Hydrogen in a hard sphere with an electric field and a magnetic field

In atomic units and without spin, H = ½(p + A)² − 1/r + 0.3z, with A = 0.25(−y, x, 0), in the continuum ball r < 4, with ψ = 0 at its wall. Enclose E, the lowest level with L_z = −1. Levels are counted within that sector.

Bounds are rounded outwards (lower ones and floors down, upper ones up). Gaps come from the printed numbers.

Split off U = 0.3z + 0.03125(x² + y²), which is at least −1.2 in the ball. The rest, including 0.25L_z, separates, and local energies bound its first levels:
level | orbital | at least | with U = −1.2
1 | 2p | −0.1065 | −1.3065
2 | 3d | 0.3713 | −0.8287
3 | 4f | 0.8930 | −0.3070
4 | 3p | 1.0115 | −0.1885
5 | 5g | 1.4799 | 0.2799
6 | 4d | 1.8184 | 0.6184

Try f = r(4 − r)Y(1, −1), where Y(ℓ, m) are normalized spherical harmonics with Condon–Shortley signs.
  zY(1, −1) = r[(√5/5)Y(2, −1)], and ⟨r⟩ = 5/2.
  (x² + y²)Y(1, −1) = r²[(4/5)Y(1, −1) − (2√14/35)Y(3, −1)], and ⟨r²⟩ = 20/3.
With ⟨½p²⟩ = 21/32 and ⟨1/r⟩ = 7/16, E ≤ 0.65625 − 0.4375 − 0.25 + 1/6 ≤ 0.1355, and the variance is 0.3516. Temple's bound E ≥ ⟨H⟩ − variance/(ρ − ⟨H⟩) needs a floor ρ under level 2 but above ⟨H⟩, and −0.8287 is too low.

To raise it, replace U by sU − 1.2(1 − s), so that every level rises with s. A floor ρ for one level then stays valid at larger s. There, each negative root of (H − ρ)v = μ(H − ρ)²v in a basis gives a floor ρ + 1/μ for one of the levels below (Lehmann). With 105 polynomials, and each s chosen beforehand from their Ritz values:
s | floor used | new floors, from level 1 | seconds, given the matrices
0.2 | 0.6184 for level 6 | −1.0487, −0.5694, −0.0435, 0.0774, 0.5460 | 0.02
0.5 | 0.5460 for level 5 | −0.6922, −0.1968, 0.3459, 0.4681 | 0.005
0.55 | 0.4681 for level 4 | −0.6362, −0.1365, 0.4099 | 0.006
1 | 0.4099 for level 3 | −0.1727, 0.3850 | 0.005
With ρ = 0.3850 as the floor for level 2, the single function f gives E ≥ 0.13542 − 0.3516/0.2496 ≥ −1.3. Three orthogonal functions, each normalized, do better:
function | row of H | row of H² | coefficient
r(4 − r)Y(1, −1) | 0.135, 0.392, 0.346 | 0.3699, 1.0780, 0.3173 | 10
r(4 − r)(r − 5/2)Y(1, −1) | 0.392, 1.389, 0.161 | 1.0780, 4.5836, 0.6348 | −2
r²(4 − r)Y(2, −1) | 0.346, 0.161, 0.645 | 0.3173, 0.6348, 1.3663 | −1
That mixture has ⟨H⟩ ≈ −2.255/105 ≈ −0.021, ⟨H²⟩ ≈ 9.7639/105 ≈ 0.0930 and variance 0.0926, so −0.25 ≤ E ≤ −0.02.

Lehmann's lower bound is Temple's for the best mixture. Here it and Ritz's upper bound use polynomials in r, x, y and z that vanish at the wall, and Δ ≈ 0.558 is the distance to level 2.
degree | functions | Lehmann from 0.3850 | Ritz | gap/Δ | seconds, given the matrices
2 | 1 | −1.3 | 0.2 | 2.7 | 0.004
3 | 3 | −0.25 | −0.09 | 0.29 | 0.004
4 | 6 | −0.178 | −0.156 | 0.039 | 0.004
5 | 10 | −0.1733 | −0.1703 | 0.0054 | 0.004
6 | 15 | −0.17276 | −0.17243 | 5.9e-4 | 0.003
8 | 28 | −0.1726862 | −0.1726824 | 6.8e-6 | 0.004
10 | 45 | −0.172683850 | −0.172683760 | 1.6e-7 | 0.004
The first floor, −0.8287, is below E itself.

The best function has ⟨z⟩ ≈ −1.19 (f has 0) and ⟨x² + y²⟩ ≈ 3.58 (f has 5.33), and its largest weights are 0.6898 on Y(1, −1), 0.2609 on Y(2, −1), 0.0444 on Y(3, −1), 0.0045 on Y(4, −1) and 3.1e-4 on Y(5, −1) (uncertified).

Scaling the applied fields:
factor | steps in s | level 2's floor before | after | lower | upper
0.1 | 1 | 0.4763 | 0.5964 | 0.117871 | 0.117872
0.3 | 1 | 0.1863 | 0.5475 | 0.062619 | 0.062620
0.7 | 3 | −0.3937 | 0.4530 | −0.063843 | −0.063842
1 | 4 | −0.8287 | 0.3850 | −0.172684 | −0.172683
1.3 | 6 | −1.2637 | 0.3187 | −0.293003 | −0.293002